A particle in a polyiamond of 35 triangles

·· ▼A ▲B ·· ·· ·· ·· ·· ▲C ·· ··
·· ▲D ▼E ▲F ▼G ▲H ·· ▲I ▼J ▲K ··
▲L ▼M ▲N ▼O ▲P ▼Q ▲R ▼S ▲T ▼U ▲V
·· ▲W ▼X ▲Y ▼Z ▲a ▼b ▲c ▼d ·· ··
·· ·· ·· ▼e ▲f ▼g ·· ▼h ▲i ·· ··

These equilateral triangles of side 1 are joined along their common edges. Bound the lowest eigenvalue λ₁ of the continuum −∇² with hard walls. Then enclose the next levels.

Bounds are rounded outwards (lower ones down, upper ones up), and the tabulated levels μ are rounded down. Gaps and ratios come from the printed bounds.

The area is 35√3/4, so Faber–Krahn gives λ₁ ≥ 1.198. Along the three lattice directions, chord lengths ℓ are at most (6, 5, 4) in R; (5, 5, 4) in a; (5, 4, 4) in b. Each chord costs at least π²/ℓ², |∇ψ|² is 2/3 of the three squared derivatives' sum, and no triangle, listed or not, has a smaller Σ1/ℓ² than the first, so λ₁ ≥ (2π²/3)(1/36 + 1/25 + 1/16) ≥ 0.8571.

Crouzeix–Raviart functions are linear on each triangle and match only at edge midpoints. Their lowest level μ obeys μu = 16u − 4s, where s sums u over the other edges of an edge's two triangles. By Collatz–Wielandt, the largest s/u for any positive u on the 41 inner edges bounds μ from below:

edge | u | s | s/u ≤
AB | 6 | 19 | 3.167
BE | 19 | 6 + 23 + 38 = 67 | 3.527
CJ | 7 | 13 + 9 = 22 | 3.143
DE | 23 | 19 + 25 + 38 = 82 | 3.566
DM | 25 | 23 + 20 + 47 = 90 | 3.600
EF | 38 | 19 + 23 + 34 + 61 = 137 | 3.606
FG | 34 | 38 + 61 + 23 = 122 | 3.589
FO | 61 | 38 + 34 + 68 + 80 = 220 | 3.607
GH | 23 | 34 + 47 = 81 | 3.522
HQ | 47 | 23 + 77 + 69 = 169 | 3.596
IJ | 13 | 7 + 30 + 9 = 46 | 3.539
IS | 30 | 13 + 57 + 38 = 108 | 3.600
JK | 9 | 7 + 13 + 12 = 32 | 3.556
KU | 12 | 9 + 24 + 10 = 43 | 3.584
LM | 20 | 25 + 47 = 72 | 3.600
MN | 47 | 25 + 20 + 68 + 55 = 168 | 3.575
NO | 68 | 61 + 47 + 55 + 80 = 243 | 3.574
NX | 55 | 47 + 68 + 30 + 53 = 198 | 3.600
OP | 80 | 61 + 68 + 77 + 82 = 288 | 3.600
PQ | 77 | 47 + 80 + 82 + 69 = 278 | 3.611
PZ | 82 | 80 + 77 + 68 + 71 = 296 | 3.610
QR | 69 | 47 + 77 + 57 + 67 = 248 | 3.595
RS | 57 | 30 + 69 + 67 + 38 = 204 | 3.579
Rb | 67 | 69 + 57 + 64 + 51 = 241 | 3.598
ST | 38 | 30 + 57 + 24 + 25 = 136 | 3.579
TU | 24 | 12 + 38 + 25 + 10 = 85 | 3.542
Td | 25 | 38 + 24 + 28 = 90 | 3.600
UV | 10 | 12 + 24 = 36 | 3.600
WX | 30 | 55 + 53 = 108 | 3.600
XY | 53 | 55 + 30 + 68 + 38 = 191 | 3.604
YZ | 68 | 82 + 53 + 38 + 71 = 244 | 3.589
Ye | 38 | 53 + 68 + 15 = 136 | 3.579
Za | 71 | 82 + 68 + 64 + 42 = 256 | 3.606
ab | 64 | 67 + 71 + 42 + 51 = 231 | 3.610
ag | 42 | 71 + 64 + 16 = 151 | 3.596
bc | 51 | 67 + 64 + 28 + 24 = 183 | 3.589
cd | 28 | 25 + 51 + 24 = 100 | 3.572
ch | 24 | 51 + 28 + 7 = 86 | 3.584
ef | 15 | 38 + 16 = 54 | 3.600
fg | 16 | 42 + 15 = 57 | 3.563
hi | 7 | 24 | 3.429

So μ ≥ 16 − 4×278/77 = 120/77, from PQ. Liu's bound 1/λ₁ ≤ 1/μ + (0.1893h)² allows for what such functions miss on triangles of side h. With h = 1 it gives λ₁ ≥ 1.476. From above, take a continuous piecewise linear ψ with these values on the lattice with h = 1/2, where dots lie on the wall:

     ·   ·   ·                       ·
       ·   0   ·                   ·   ·
         ·   3   ·   ·   ·       ·   1   ·
       ·   5   8   8   6   ·   ·   2   1   ·
     ·   5  11  15  15  10   ·   4   3   2   ·
   ·   3   9  16  19  18  13   8   6   3   1   ·
 ·   ·   ·  11  18  20  17  12   8   4   ·   ·   ·
       ·   4  11  16  16  12   7   4   ·
     ·   ·   ·   8  11   8   ·   2   ·
               ·   5   5   ·   ·   0   ·
                 ·   ·   ·       ·   ·   ·

With Σψ² = 4758 and Σψψ′ = 12432 over neighbouring pairs, λ₁ ≤ 32(14274 − 12432)/(14274 + 12432) ≤ 2.208. On finer meshes, the same two methods give:

h | edges | μ | lower | upper | gap/upper | time
1/2 | 187 | 1.83261 | 1.803 | 2.194 | 18% | 20 ms
1/4 | 794 | 1.9224 | 1.914 | 2.060 | 7.1% | 30 ms
1/8 | 3268 | 1.9592 | 1.957 | 2.014 | 2.8% | 80 ms
1/16 | 13256 | 1.974 | 1.973 | 1.997 | 1.2% | 1.5 s (also bounding λ₂ to λ₉)

The finest mesh also proves λ₂ ≥ ρ = 3.57. For a normalized trial state u of energy Λ < ρ and a field σ with div σ = −Λu, let η² = ∫|σ − ∇u|². Lehmann–Goerisch gives 1/λ₁ ≤ 1/Λ + ρη²/(Λ²(ρ − Λ)).

degree | triangles | η² | lower | upper Λ | gap/upper | time
2 | 140 | 0.043 | 1.921 | 2.016 | 4.7% | 20 ms
4 | 140 | 0.011 | 1.967 | 1.992 | 1.3% | 30 ms
2 | 300, graded | 0.0058 | 1.977 | 1.991 | 0.70% | 30 ms
4 | 460, graded | 5.2×10⁻⁵ | 1.98496 | 1.985082 | 0.0061% | 80 ms

With λ₆ ≥ 8.48 and five trial states of degree 4, the matrix form of the same bound gives:

level | Liu, h = 1/16 | lower | upper | upper over λ₁'s
2 | 3.579 | 3.59862 | 3.59891 | 1.81
3 | 4.845 | 4.85817 | 4.85835 | 2.45
4 | 6.076 | 6.09794 | 6.09842 | 3.07
5 | 7.257 | 7.2884 | 7.2901 | 3.67